The ground-state spin of Fe₈ as a sulfide-bridged doubly bridged double cubane

Sites 1, 8 are Fe³⁺ (s = 5/2); sites 2…7 are Fe²⁺ (s = 2). H = Σ J Sᵢ·Sⱼ over 14 bonds (model values, cm⁻¹):
J = 200 on 1–3, 6–8
J = 150 on 1–2, 1–4, 4–5, 5–8, 7–8
J = 100 on 3–6
J = 50 on 2–3, 2–4, 3–4, 5–6, 5–7, 6–7
Without diagonalizing, which total spin from 0 to 17 has the least energy E(S)? M is the total Sᶻ.

Bounds, including those in the coupled state's steps, are rounded outwards (lower ones down, upper ones up). Differences and the percentage come from the printed bounds.

Lieb–Mattis fails on the loop 1–2–3–1, with its 3 antiferromagnetic bonds. A best collinear state turns 2, 3, 4, 8 down and frustrates 2–3, 2–4, 3–4, 5–6, 5–7, 6–7, for an energy −7200 + 2×1200 = −4800 and |M| = 0.

S(A) sums the spins on the sites A, and a ⊗ b → c gives the sizes of two spins and of their sum. In a coupled state Sᵢ acts as gᵢS(A) (projection theorem), with g = 1 at first. Joining A to B adds the energy K times the product S(A)·S(B), where K = Σ J gᵢgⱼ over the bonds between them:
  Align S(2,3,4) to 6: g = 1/3, inner bonds 3×50×4 = 600.
  Align S(5,6,7) to 6: g = 1/3, inner bonds 3×50×4 = 600.
  S₁ with S(2,3,4), 5/2 ⊗ 6 → 7/2: product (15.75 − 8.75 − 42)/2 = −17.5, K = 2×150×(1/3) + 200×(1/3) = 500/3, energy −8750/3; g scales by (8.75 − 17.5)/15.75 = −5/9 and 14/9.
  S(1,2,3,4) with S₈, 7/2 ⊗ 5/2 → 6: product (42 − 15.75 − 8.75)/2 = 8.75, K = 0, energy 0; g scales by (15.75 + 8.75)/42 = 7/12 and 5/12.
  S(1,2,3,4,8) with S(5,6,7), 6 ⊗ 6 → 0: product (0 − 42 − 42)/2 = −42, K = 100×(49/162)×(1/3) + 150×(49/162)×(1/3) + 2×150×(1/3)×(5/12) + 200×(1/3)×(5/12) = 23000/243, energy < −3975.3.
So min E ≤ 2×600 − 8750/3 − 3975.3 < −5691.9, with S = 0. A matrix-product state certifies E(0) ≤ −5842.3. Any sector with a lower bound above that is out.

Split H − 450M into solvable pieces, whose minima add up to a lower bound. M′ is a piece's own M:
  100 S₃·S₆ − 125M′ is least at 2 ⊗ 2 → 1: 100×(−5) − 125×1 = −625
  150 S₄·S₅ − 250M′ is least at 2 ⊗ 2 → 1: 150×(−5) − 250×1 = −1000
  50 S₁·S(2,3) − 125M′ is least at 5/2 ⊗ 4 → 3/2: 50×(−12.5) − 125×(3/2) = −812.5; likewise S₈·S(6,7)
  50 S₁·S(3,4) is least at 5/2 ⊗ 4 → 3/2: 50×(−12.5) = −625; likewise S₈·S(5,6)
  25 S(1,2,3)² − 125M′ is least at spin 3/2: 25×3.75 − 125×(3/2) = −93.75; likewise S(6,7,8)²
  25 S(1,2,4)² − 125M′ is least at spin 3/2: 25×3.75 − 125×(3/2) = −93.75; likewise S(5,7,8)²
  25 S(1,3,4)² − 75M′ is least at spin 1/2: 25×0.75 − 75×(1/2) = −18.75; likewise S(5,6,8)²
Bonds in several pieces get their full J: 3×50 = 150 on 1–2, 1–4; 4×50 = 200 on 1–3 (and bonds equivalent by symmetry). The pieces' fields total 3×125 + 75 = 450 on 1, 3, 6, 8; 3×125 = 375 on 2, 7; 250 + 125 + 75 = 450 on 4, 5. The field missing on single spins costs at most 2×75×2 = 300. Subtract the squares' s(s+1) terms, 3112.5. The sum is −625 − 1000 − 2×812.5 − 2×625 − 2×93.75 − 2×93.75 − 2×18.75 − 300 − 3112.5 = −8325, so at M = S, E(S) ≥ −8325 + 450S. That reaches −5842.3 at S ≈ 5.52, and excludes S ≥ 6.

A moment bound minimizes ⟨H⟩ requiring only ⟨O†O⟩ ≥ 0 for spin polynomials O of a given degree (at degree 3, scalars and vectors on connected sites), and that S² acts as S(S+1) in the moments used. Optimality adds two facts about a sector's lowest state: ⟨[H, Sᵢ·Sⱼ×Sₖ]⟩ = 0, and ⟨[O, [H, O]]⟩ ≥ 0 for O = Σ c Sᵢ·Sⱼ. Certified bounds on E(S) (costs are for S = 0), with a dash where one wasn't run:
S | multiplets | degree 1 (16 moments, <0.1 s) ≥ | degree 2 (230, 0.2 s) ≥ | + optimality (230, 0.5 s) ≥ | + degree 3 (1216, 6 s) ≥ | trial ≤
0 | 1325 | −6945.7 | −5862.5 | −5854.9 | −5843.0 | −5842.3
1 | 3785 | −6924.6 | −5847.1 | −5839.5 | −5823.4 | −5821.2
2 | 5720 | −6876.4 | −5807.0 | – | – | –
3 | 6910 | −6787.7 | −5716.9 | – | – | –
4 | 7285 | −6638.7 | −5545.1 | – | – | –
5 | 6925 | −6408.2 | −5267.6 | – | – | –
The spins not listed are already excluded.

Degree 1 removes none; degree 2 removes S = 2 to 5; optimality removes S = 1. E(0) is enclosed to 0.7 cm⁻¹ (0.012% of 5842.3). So the ground state has S = 0, as the collinear state suggests. The lowest level of another spin lies between −5823.4 + 5842.3 = 18.9 and −5821.2 + 5843 = 21.8 cm⁻¹ higher.

Uncertified, symmetrized ⟨Sᵢ·Sⱼ⟩ at S = 0 in the last relaxation (trial state in brackets), for one bond of each symmetry class: −5.91 (−5.91) on 1–2, −5.85 (−5.85) on 1–3, −5.10 (−5.10) on 1–4, 3.84 (3.84) on 2–3, 3.46 (3.47) on 2–4, 3.35 (3.35) on 3–4, −4.71 (−4.71) on 3–6, −5.28 (−5.28) on 4–5.